Certified correlations of the spin-½ Heisenberg chain of edge-sharing pentagons

Each cell n ∈ ℤ has spins aₙ, bₙ and cₙ of length ½ (ħ = 1), and

H = Σₙ [aₙ·bₙ₊₁ − 0.5 (bₙ·cₙ + cₙ·aₙ₊₁) + 0.25 aₙ·bₙ].

Bound the mean of O = bₙ·cₙ, averaged over n, in every ground state, and then other correlations.

Bounds, including those on probabilities, are rounded outwards (lower ones down, upper ones up). Widths and probabilities come from the printed bounds.

The spectrum of O runs from −0.75 to 0.25. A matrix-product state of bond dimension χ = 48 has energy at most U = −0.8512 per cell. A ground state of H is a trial state for H + tΣₙO, so if that operator's energy is at least L(t), then t⟨O⟩ ≥ L(t) − U.

For t = 0.5, that operator is the sum of the translates of

K = a₂·b₃ − 0.5 c₁·a₂ + 0.25 a₃·b₃.

The cluster also holds b₂, c₂ and c₃, which this operator leaves free but the sectors count. The sectors of K begin at −0.8125 for total spin ½, −0.8125 for 3/2, −0.8125 for 5/2 and 0.1875 for 7/2. So ⟨O⟩ ≥ (−0.8125 + 0.8512)/0.5 ≥ 0.077.

For t = −2, take

K = a₁·b₂ − 0.2 b₁·c₁ − 2.3 b₂·c₂ − 0.5 c₁·a₂ + 0.16 a₁·b₁ + 0.09 a₂·b₂.

The sectors of K begin at −1.223 for total spin 0, −1.3262 for 1, −1.323 for 2 and −0.4375 for 3. So ⟨O⟩ ≤ (−1.327 + 0.8512)/(−2) ≤ 0.238.

Averaged over translations, any state's density matrix on the consecutive sites a₁, b₁, c₁, a₂, b₂, c₂, a₃, b₃, c₃, a₄, b₄ (written a₁…b₄) has equal marginals on its first and last eight spins. Minimizing the energy over all such matrices, at round values of t picked with hindsight from the optimization below, gives:

t | L(t) | ⟨O⟩
−2 | −1.291 | ≤ 0.220
−1 | −1.066 | ≤ 0.215
−0.5 | −0.961 | ≤ 0.220
0.2 | −0.8340 | ≥ 0.086
0.5 | −0.796 | ≥ 0.110
1 | −0.891 | ≥ −0.040

With t optimized for each side, and shown rounded, the interval closes as follows. Each row rests on separate certificates, which are not printed. At infinite t, H drops out, which leaves a bound on O alone, such as an end of its spectrum. Widths are fractions of the operator's spectral range.

best cluster tried of each length, by L(0) | L(0) | best t (lower, upper) | ⟨O⟩ | width | time
a₁…b₂ | −1.004 | 0.49, −∞ | −0.061 to 0.25 | 31% | 0.06 s
a₁…c₂ | −0.919 | 0.548, −2.2 | −0.060 to 0.233 | 29% | 0.08 s
c₁…c₃ | −0.872 | 0.42, −1.2 | 0.110 to 0.226 | 12% | 0.09 s
b₁…c₃ | −0.868 | 0.429, −0.96 | 0.115 to 0.216 | 10% | 0.1 s
b₁…a₄ | −0.868 | 0.427, −0.92 | 0.116 to 0.215 | 9.9% | 0.3 s
a₁…a₄ | −0.867 | 0.449, −0.92 | 0.117 to 0.215 | 9.8% | 0.7 s
a₁…b₄ | −0.867 | 0.47, −0.92 | 0.117 to 0.215 | 9.8% | 3 s

Without any U, a₁…b₄ allows −0.75 to 0.25; with U = −0.506 (χ = 1), −0.380 to 0.25; with U = −0.672 (χ = 2), −0.208 to 0.25; with U = −0.841 (χ = 4), 0.096 to 0.224; with U = −0.8429 (χ = 8), 0.100 to 0.222.

The same method bounds other means. The last two columns, from the density matrix that gives L(0) and from the trial state, are uncertified.

operator | spectral range | proved on a₁…b₄ | width | at L(0) | trial state
aₙ·bₙ₊₁ | 1 | −0.724 to −0.629 | 9.5% | −0.685 | −0.687
bₙ·cₙ | 1 | 0.117 to 0.215 | 9.8% | 0.173 | 0.154
aₙ·bₙ | 1 | −0.113 to 0.031 | 14% | −0.037 | −0.043
aₙ·cₙ | 1 | −0.097 to 0.082 | 18% | −0.001 | −0.001
bₙ·aₙ₊₁ | 1 | −0.040 to 0.154 | 19% | 0.067 | 0.047
aₙ·aₙ₊₁ | 1 | −0.036 to 0.093 | 13% | 0.031 | 0.037
cₙ·cₙ₊₁ | 1 | −0.132 to 0.095 | 23% | −0.0003 | 0.011
bₙ·cₙ₊₁ | 1 | −0.121 to 0.127 | 25% | 0.001 | 0.016
aₙ·cₙ₊₁ | 1 | −0.321 to −0.142 | 18% | −0.231 | −0.196

These averages over n have consequences. The spins aₙ and bₙ₊₁ are entangled for at least some n, as −0.629 < −0.25, the limit for separable states, and form a singlet with mean probability 87.9 to 97.4%. The signs of ⟨aₙ·bₙ⟩, ⟨aₙ·cₙ⟩, ⟨bₙ·aₙ₊₁⟩, ⟨aₙ·aₙ₊₁⟩, ⟨cₙ·cₙ₊₁⟩ and ⟨bₙ·cₙ₊₁⟩ stay open.